The saturation field of the spin-½ Heisenberg two-leg ladder with four-spin exchange

Each cell n ∈ ℤ has spins aₙ and bₙ of length ½ (ħ = 1), and

H = H₀ − h Sᶻ_total, with H₀ = Σₙ [aₙ·aₙ₊₁ + bₙ·bₙ₊₁ + aₙ·bₙ − 2 (aₙ·aₙ₊₁)(bₙ·bₙ₊₁)].

Bracket h_sat, the least h at which the polarized state is a ground state.

Bounds and percentage ranges are rounded outwards (lower ends down, upper ends up). Excesses come from the printed numbers.

The polarized state has ⟨H₀⟩ = 3 × 1/4 − 2 × 1/16 = 0.625 per cell. A magnon (one spin lowered by a step) of momentum k costs an eigenvalue of h + T, where the Hermitian matrix T has

T_aa = −1 + 0.5 cos k, T_bb = −1 + 0.5 cos k, T_ab = 0.5.

With u = cos k, det(h + T) = (h + 0.5u − 1.5)(h + 0.5u − 0.5). This is h(h − 1) at k = 0 and (h − 2)(h − 1) at k = π. Over all k, the largest root in h occurs at k = π. Below it a magnon lowers the energy, so h_sat ≥ h₁ = 2, where det(h + T) = 0.25(u + 1)(u + 3).

N magnons that change H₀ by E prove h_sat ≥ −E/N. On Bloch sums of the magnon pairs a₁b₁, a₁a₂, a₁b₂ and b₁a₂ with momentum 0, H₀ changes by [[−3, 0, 1.5, 1.5], [0, −1.5, 0.5, 0.5], [1.5, 0.5, −2.5, −0.5], [1.5, 0.5, −0.5, −2.5]], with lowest level at most −5.1901, so h_sat ≥ 2.5950, above h₁. Each row below limits the span from the first magnon to the last, in sites ordered a₁, b₁, a₂, …, which cramps the larger N.

N | greatest span | states | momentum | mean span | h_sat ≥ | above h₁?
2 | 48 | 96 | 0 | 1.6 | 2.6570 | yes
3 | 24 | 552 | π | 7.9 | 2.4454 | yes
4 | 16 | 1120 | 0 | 10.0 | 2.6060 | yes
5 | 12 | 990 | π | 9.3 | 2.4092 | yes
6 | 12 | 1584 | 0 | 10.3 | 2.3303 | yes

The two magnons favour a₁b₁ (43%), a₁b₂ (25%) and b₁a₂ (25%), with the rest spread over other configurations.

From above, H is the sum of the translates of

K = a₁·a₂ + b₁·b₂ + (1/2) (a₁·b₁ + a₂·b₂) − 2 (a₁·a₂)(b₁·b₂) − h[(1/2) (aᶻ₁ + aᶻ₂ + bᶻ₁ + bᶻ₂)],

whose polarized state lies below all its states with 1, 2, 3 and 4 magnons beyond h ≈ 2.000, 3.323, 0.667 and 0.000, so h_sat ≤ 3.323. Longer runs of sites, and added terms that cancel between translates, give these upper bounds:

best cluster tried of each length | equal shares | best terms added | excess over 2.6570 | time
a₁…b₂ | 3.323 | 3.323 | 25% | 0.04 s
a₁…a₃ | 3.598 | 2.971 | 12% | 0.06 s
a₁…b₃ | 3.235 | 2.774 | 4.4% | 0.1 s
a₁…a₄ | 3.376 | 2.692 | 1.3% | 0.1 s
a₁…b₄ | 3.146 | 2.682 | 0.94% | 0.3 s
a₁…a₅ | 3.236 | 2.6627 | 0.21% | 3 s

So 2.6570 ≤ h_sat ≤ 2.6627, which exceeds h₁ by 32.8 to 33.2%. The lower bound comes from the row with N = 2 and greatest span 48, and the upper from the row a₁…a₅, by separate certificates that are not printed.

With coupling g on (aₙ·aₙ₊₁)(bₙ·bₙ₊₁), and 2, 3 and 4 magnons kept within spans of only 32, 16 and 10 sites, which can understate or hide their binding:

g | h₁ | reached at | from 2 to 4 magnons | best upper bound on a₁…b₄
−0.5 | 2.75 | k = π | not needed | 2.7501
−1 | 2.5 | k = π | 2.5326 (N = 2) | 2.5773
−3 | 1.5 | k = π | 2.9229 (N = 2) | 2.9270
−4 | 1 | every k | 3.2247 (N = 2) | 3.2248
−6 | 1 | k = 0 | 3.8690 (N = 2) | 3.8755